Bounds from closed walks for the Hubbard model on the square lattice of columnar dimers at n = 1

Spin-½ electrons move on an infinite two-dimensional lattice with sites A and B in each cell. Each cell's bonds, with the far end's cell offset in brackets, are of three types:
  α (dimers): A–B, with t = 1
  β (between dimers): B–A(1,0), with t = 0.8
  γ (between dimers): A–A(0,1), B–B(0,1), with t = 0.8
Each site has four bonds.

  H = −Σ_bonds t T_ij + Σ_sites U d_i,

with T_ij = Σ_σ (c†_iσ c_jσ + h.c.), n_i = n_i↑ + n_i↓ and d_i = n_i↑ n_i↓. Here U = 12. There is n = 1 electron per site, and e is the ground-state energy per site. What do closed walks prove about e and ⟨d⟩?

Bounds are rounded outwards (lower ones down, upper ones up). Gaps come from the printed bounds, as does the percentage after “at least”, which is rounded down.

The Langer–Mattis bound. The lattice is bipartite, so averaging over particle–hole conjugation makes every ⟨n_iσ⟩ = ½. Then b_iσ = (2n_i,−σ − 1)c_iσ has {b, b†} = 1 and ⟨{c, b†}⟩ = 0, so c and b obey Pauli's principle as two orbitals would. Since d = (c†b + b†c)/4 + n_σ/2, H is quadratic in them apart from U/4 per site, and a level ε of the hopping matrix gives the block [[ε, 1.5], [1.5, 0]] for each spin. Filling the negative levels gives
  e ≥ 3 − avg √(ε² + 9),
where avg is the mean over that matrix's spectrum. The Fermi sea in a staggered magnetic field ±Δ has ⟨d_i⟩ = ¼ − m_i², m_i being its staggered shift of ⟨n_i↑⟩. With |U|m² ≥ 2Δm − Δ²/|U|,
  e ≤ 3 + Δ²/12 − avg √(ε² + Δ²).

At wave vector k the levels solve ε² + (3.2 cos k₂)ε − 0.36 − 1.6 cos k₁ + 1.28 cos 2k₂ = 0. Let w count the walks of j steps to each site, weighted by the product of their t. Then Σw², averaged over the start, is M_2j = avg ε^2j.
  From A (and likewise B), by j:
    1: 1 on B; 0.8 on B(−1,0), A(0,−1), A(0,1). Σw² = 2.92.
    2: 2.92 on A; 1.6 on B(0,−1), B(0,1); 1.28 on B(−1,−1), B(−1,1); 0.8 on A(−1,0), A(1,0); 0.64 on A(0,−2), A(0,2). Σw² = 19.0224.
    3: 6.12 on B; 5.472 on A(0,−1), A(0,1); 5.184 on B(−1,0); 1.92 on A(−1,−1), A(−1,1), B(0,−2), B(0,2), A(1,−1), A(1,1); 1.536 on B(−1,−2), B(−1,2); 0.8 on B(1,0); 0.64 on B(−2,0); 0.512 on A(0,−3), A(0,3). Σw² ≈ 152.62.
    4: 19.0224 on A; 13.44 on B(0,−1), B(0,1); 11.6736 on B(−1,−1), B(−1,1); 8.768 on A(−1,0), A(1,0); 7.936 on A(0,−2), A(0,2); 3.072 on 4 sites; 2.56 on B(1,−1), B(1,1); 2.048 on 4 sites; 1.6384 on B(−1,−3), B(−1,3); 0.64 on A(−2,0), A(2,0); 0.4096 on A(0,−4), A(0,4). Σw² ≈ 1349.5.
Carried on to j = 6, this gives M_2 = 2.92, M_4 = 19.0224, M_6 ≈ 152.62, M_8 ≈ 1349.5, M_10 ≈ 12627 and M_12 ≈ 122600. Numbers marked ≈ are rounded from exact fractions, which the later steps use.

In x = ε², the square root has negative even derivatives and positive odd ones. So Gauss's quadrature overestimates its mean, and Radau's, with an extra node at x = 0, underestimates it.
  One Gauss node, at M_2: e ≥ 3 − √(2.92 + 9) ≥ −0.4526.
  One Radau node, at M_4/M_2 ≈ 6.5145 with weight M_2²/M_4 ≈ 0.44823, and Δ = 5.8: 3 + 841/300 − (0.55177) × 5.8 − (0.44823)√(6.5145 + 33.64) gives e ≤ −0.2372.
More nodes are zeros of the orthogonal polynomials P_(j+1) = εP_j − a_j P_(j−1), with a_j = 2.92, 1312/365, ≈2.7347, ≈3.1280, ≈2.8161, ≈2.9416. An equation with ≈ has rounded coefficients, and the nodes solve the exact one. Each sum is of weight × square root, and its bound is certified from unrounded values.
  Gauss, to M_6: x² − 9.2492x + 7.9852 ≈ 0 at 0.96376 and 8.28541; 0.73281 × 3.15654 + 0.26719 × 4.15757 ≈ 3.42401, so e ≥ −0.4241.
  Radau, to M_8, Δ = 5.8: x² − 12.377x + 28.363 ≈ 0 at 3.03644 and 9.34072; 0.39642 × 5.80000 + 0.43111 × 6.05611 + 0.17247 × 6.55597 ≈ 6.04079, so e ≤ −0.2374.
  Gauss, to M_10: x³ − 15.193x² + 54.409x − 22.487 ≈ 0 at 0.47411, 4.76486 and 9.95433; 0.57706 × 3.07800 + 0.30131 × 3.71010 + 0.12163 × 4.35366 ≈ 3.42362, so e ≥ −0.4237.
  Radau, to M_12, Δ = 5.8: x³ − 18.135x² + 90.818x − 105.92 ≈ 0 at 1.67444, 6.11347 and 10.34697; 0.31226 × 5.80000 + 0.37564 × 5.94260 + 0.22162 × 6.30504 + 0.09048 × 6.63227 ≈ 6.04080, so e ≤ −0.2374.
Walks of 16, 24 or 32 steps give −0.4237 ≤ e ≤ −0.2374, in <0.1 s. By Radau's rule the lower formula is at most −0.4236.

Anderson's bound instead spreads one cell of H − μN over equivalent terms of an operator h on the sites A00 B00 A01 B01 B02 A11, numbered from 1, and takes its lowest level over all particle numbers. Sites are named by position, so B10 is site B of cell (1,0). The best weights, at μ = 6, round to
  h = −0.09 T_12 − 0.91 T_34 − 0.8 T_46 − 0.1 T_13 − 0.81 T_24 − 0.69 T_45 − 0.05 d_1 + 1.6 d_2 + 2 d_3 + 19.08 d_4 + 0.51 d_5 + 0.86 d_6 + 0.03 n_1 − 0.8 n_2 − n_3 − 9.54 n_4 − 0.26 n_5 − 0.43 n_6.
With 0, 1, 2, … electrons the lowest levels are about 0.00, −9.82, −11.29, −12.05, −12.52, −12.777, −12.775, −12.767, −12.51, −12.05, −11.29, −9.82, 0.00. The proved minimum gives e ≥ [−12.7772 + 6 × 2]/2 = −0.3886. A separate certificate, not shown, has less rounded coefficients, and its own minimum over all particle numbers gives −0.3876.
Below, U varies, and the best bounds' gap is relative to |upper bound|.
U | Langer–Mattis | cluster | upper bound | gap
3 | −0.9209 | −1.1094 | −0.7408 | 24%
6 | −0.6748 | −0.7454 | −0.4455 | 51%
12 | −0.4237 | −0.3876 | −0.2374 | 63%
24 | −0.2334 | −0.1788 | −0.1208 | 48%
48 | −0.1204 | −0.0835 | −0.0607 | 38%
The cluster is better at U = 12, 24 and 48. At large U the two formulas tend to −5.84/|U| and −2.92/|U|.

At U = 12, a matrix-product state of bond dimension 120 on independent strips improves the upper bound to −0.2507, so at least 7% of the gap between the two 32-step bounds lies on the upper side. Thus −0.3876 ≤ e ≤ −0.2507. The lower bound comes from the separate certificate for the cluster. Since e is concave in U with slope ⟨d⟩, the chord to U = 24 gives ⟨d⟩ ≥ (−0.1788 + 0.2507)/12 ≥ 0.005, and that to U = 6 gives ⟨d⟩ ≤ (−0.2507 + 0.6748)/6 ≤ 0.071. Uncertified, the lower formula's slope is 0.028, and the best trial state has 0.019.